CH₃ torsion in 3-methylfuran-2,5-dione: the A–E splitting

The CH₃ group of 3-methylfuran-2,5-dione (SMILES CC1=CC(=O)OC1=O) turns about its C–C bond. In cm⁻¹, on 2π-periodic functions,

H = −5.38 d²/dφ² + V, V = 336(1 − cos 3φ)/2 − 6(1 − cos 6φ)/2.

V was fitted to MP2/def2-TZVP energies along a relaxed scan, and F = 5.38 comes from the reduced moment of inertia; the rounded numbers define H.

H mixes the waves exp(imφ) only within a class of m modulo 3. Let E_A and E_E be the lowest levels for m ≡ 0 and m ≡ 1, and bound δ = E_E − E_A. All claims are about this model, not about experiment.

Bounds, including derived ones, are rounded outwards (lower ones down, upper ones up). Widths, ratios and the difference of two Ritz values come from the printed numbers.

With c = cos 3φ, V = 162 − 168c + 6c² ≥ 0. The positive function exp(bc) has local energy Hψ/ψ = V + 48.42(bc − b²(1 − c²)). At b = 1.15 that is 97.96455 − 112.317c + 70.03545c², least at c = 0.802, so by Barta's inequality both levels are at least 52.93.

In plane waves the diagonal is 5.38m² + 165, and m is coupled to m ± 3 by −84 and to m ± 6 by 1.5. For E_E keep the 3 waves m = −2, 1, 4, whose diagonal entries are 186.52, 170.38, 251.08. The lowest eigenvector of this block is about (0.548, 0.760, 0.350), and gives E_E ≤ 71.1.

Since V ≥ 0 and E_E ≤ 71.1, on the omitted waves H − E_E is at least the diagonal matrix 5.38m² − 71.1, which is 63.4 at m = −5, 192.52 at m = 7, 273.22 at m = −8 and 466.9 at m = 10, and larger beyond. Eliminating them (a Schur complement) therefore takes at most Σₘ H_am H_mb/(5.38m² − 71.1) from the block, as a matrix in a and b. The corners lose 84²/63.4 + 1.5²/273.22 = 111.30 at m = −2 and 84²/192.52 + 1.5²/466.9 = 36.656 at m = 4; the off-diagonal entries beside them lose −1.99 and −0.654, and the diagonal loses 0.0472 at m = 1. With 18.3 subtracted from its diagonal, the lowered block has the positive pivots 56.92, 33.86, 1.4. So E_E ≥ 18.3.

Keeping more waves of least |m| in each class gives:

waves | E_A | E_E | δ | width/final δ | time
1 | ≤ 165.0 | ≤ 170.4 | no bound | – | 1 ms
3 | [44.3, 68.6] | [18.3, 71.1] | [−51, 27] | 3100 | 8 ms
5 | [58.68, 59.24] | [58.4, 59.6] | [−0.9, 1.0] | 75 | 10 ms
7 | [58.8529, 58.8586] | [58.876, 58.892] | [0.017, 0.040] | 0.91 | 30 ms
9 | [58.853970, 58.853991] | [58.879323, 58.879399] | [0.025332, 0.025429] | 0.0038 | 40 ms
11 | [58.85397325, 58.85397328] | [58.87933380, 58.87933394] | [0.02536052, 0.02536069] | 6.7×10⁻⁶ | 70 ms

With 1 wave the omitted floor, 48.42 at |m| = 3, is not above the rounded upper bound 165, so E_A has no Schur bound. Barta's bound misses E_A by 5.9, or 230 times δ, and the Schur bound overtakes it with 5 waves. The two levels' brackets separate with 7 waves. The difference of two Ritz values is no bound: with 5 waves it is 0.36. For 3-methylfuran-2,5-dione the splitting is 760.28 to 760.30 MHz, 0.00471 of the free rotor's value 5.38 cm⁻¹.

Changing one thing at a time:

change | waves | E_A | δ | lower end/0.02536052
CD₃ (F = 2.75) | 15 | [42.656, 42.657] | [0.0003457, 0.0003458] | 0.0136
CT₃ (F = 1.87) | 17 | [35.372, 35.373] | [1.432×10⁻⁵, 1.433×10⁻⁵] | 0.000565
cos 6φ term dropped | 11 | [60.562, 60.563] | [0.0239720, 0.0239728] | 0.945
coefficient 336 lowered to 290 | 11 | [54.207, 54.208] | [0.04758, 0.04759] | 1.88
coefficient 336 raised to 390 | 11 | [63.899, 63.900] | [0.01263, 0.01264] | 0.498

Without the term in cos 6φ H is Mathieu's operator with q = 336/48.42 ≈ 6.93928. The deep-well formula 290.52·√(2/π)·q^(3/4)·exp(−4√q) gives 0.02630, which is 1.10 times the certified 0.0239720.

Gaps and ratios use the printed bounds unless stated. Intermediate decimals and uncertified values are each rounded from full precision. The final splitting is the row with 11 waves.